Shooting with a truncated series for a quadratic-plus-quartic potential in three dimensions

(a) A particle in three dimensions has H = −∇² + V with V = 2r⁴ + r² (ħ²/2m = 1). E₀ is its lowest energy with angular momentum ℓ = 1. Enclose E₀ with a few terms of a Taylor series.
(b) As in (a), with V = 2r⁴ + 2r².

Bounds are rounded outwards (lower ones down, upper ones up). Gaps and percentages come from the rounded numbers as printed.

(a) Writing ψ = rYf(r), with Y a spherical harmonic, makes f a radial function in 5 dimensions, with ∇²f = f″ + 4f′/r and weight r⁴.

Solve (H − E)Pφ = 0 by a series P = Σcₙrⁿ with c₀ = 1, and cut it off, leaving (H − E)Pφ = Rφ. If P > 0 and R ≥ 0, Barta's inequality gives E₀ ≥ E. If R ≤ 0 up to a first zero of P, then Pφ cut off there is a trial state, and E₀ ≤ E.

With E = 9 and φ = e^(−3r²/2), n(n + 3)cₙ = (6n − 6)cₙ₋₂ − 8cₙ₋₄ + 2cₙ₋₆. So c₂ = 6/10 = 3/5 and c₄ = (54/5 − 8)/28 = 1/10. Stopping there,
  P = r⁴/10 + 3r²/5 + 1 > 0
  R = r⁸/5 + 2r⁶/5 + r⁴/5 ≥ 0
so E₀ ≥ 9.

With E = 41/4 and φ = e^(−3r²/2), n(n + 3)cₙ = (6n − 29/4)cₙ₋₂ − 8cₙ₋₄ + 2cₙ₋₆. So c₂ = (19/4)/10 = 19/40, c₄ = (1273/160 − 8)/28 = −1/640 and c₆ = (−23/512 − 19/5 + 2)/54 = −4723/138240. Stopping there,
  P(3) = 1 + 171/40 − 81/640 − 127521/5120 < 0
  −R = 4723r¹⁰/69120 − 4669r⁸/17280 + 47525r⁶/110592 = (4723/69120)r⁶(r² − 2)² + r⁸/320 + 86489r⁶/552960 ≥ 0 up to r = 3
so E₀ ≤ 41/4 = 10.25.

So 9.00 ≤ E₀ ≤ 10.25, a gap of 13% of the height above the bottom of the well. Numerically (uncertified) E₀ ≈ 9.983. On the same scale the lower bound misses it by 9.8%, and the upper by 2.7%.

(b) With E = 32/3 and φ = e^(−r²), n(n + 3)cₙ = (4n − 26/3)cₙ₋₂ − 2cₙ₋₄ + 2cₙ₋₆. So c₂ = (−2/3)/10 = −1/15, c₄ = (−22/45 − 2)/28 = −4/45 and c₆ = (−184/135 + 2/15 + 2)/54 = 52/3645. Stopping there,
  P = 52r⁶/3645 − 4r⁴/45 − r²/15 + 1 = (r² − 9/2)²(52r²/3645 + 16/405) + 1/5 > 0
  R = 104r¹⁰/3645 − 752r⁸/3645 + 4126r⁶/10935 = (104/3645)r⁶(r² − 47/13)² + 622r⁶/142155 ≥ 0
so E₀ ≥ 32/3 > 10.66.

With E = 111/10 and φ = e^(−5r²/4), n(n + 3)cₙ = (5n − 43/5)cₙ₋₂ − (17/4)cₙ₋₄ + 2cₙ₋₆. So c₂ = (7/5)/10 = 7/50 and c₄ = (399/250 − 17/4)/28 = −1327/14000. Stopping there,
  P(3) = 1 + 63/50 − 107487/14000 < 0
  −R = 1327r⁸/7000 − 38239r⁶/56000 + 43639r⁴/70000 = (1327/7000)r⁴(r² − 9/5)² + r⁴(3221/350000 − 107r²/280000) ≥ 0 up to r = 3
so E₀ ≤ 111/10 = 11.1.

So 10.66 ≤ E₀ ≤ 11.10, a gap of 4.0% of the height above the bottom of the well. Numerically (uncertified) E₀ ≈ 10.952. On the same scale the lower bound misses it by 2.7%, and the upper by 1.4%.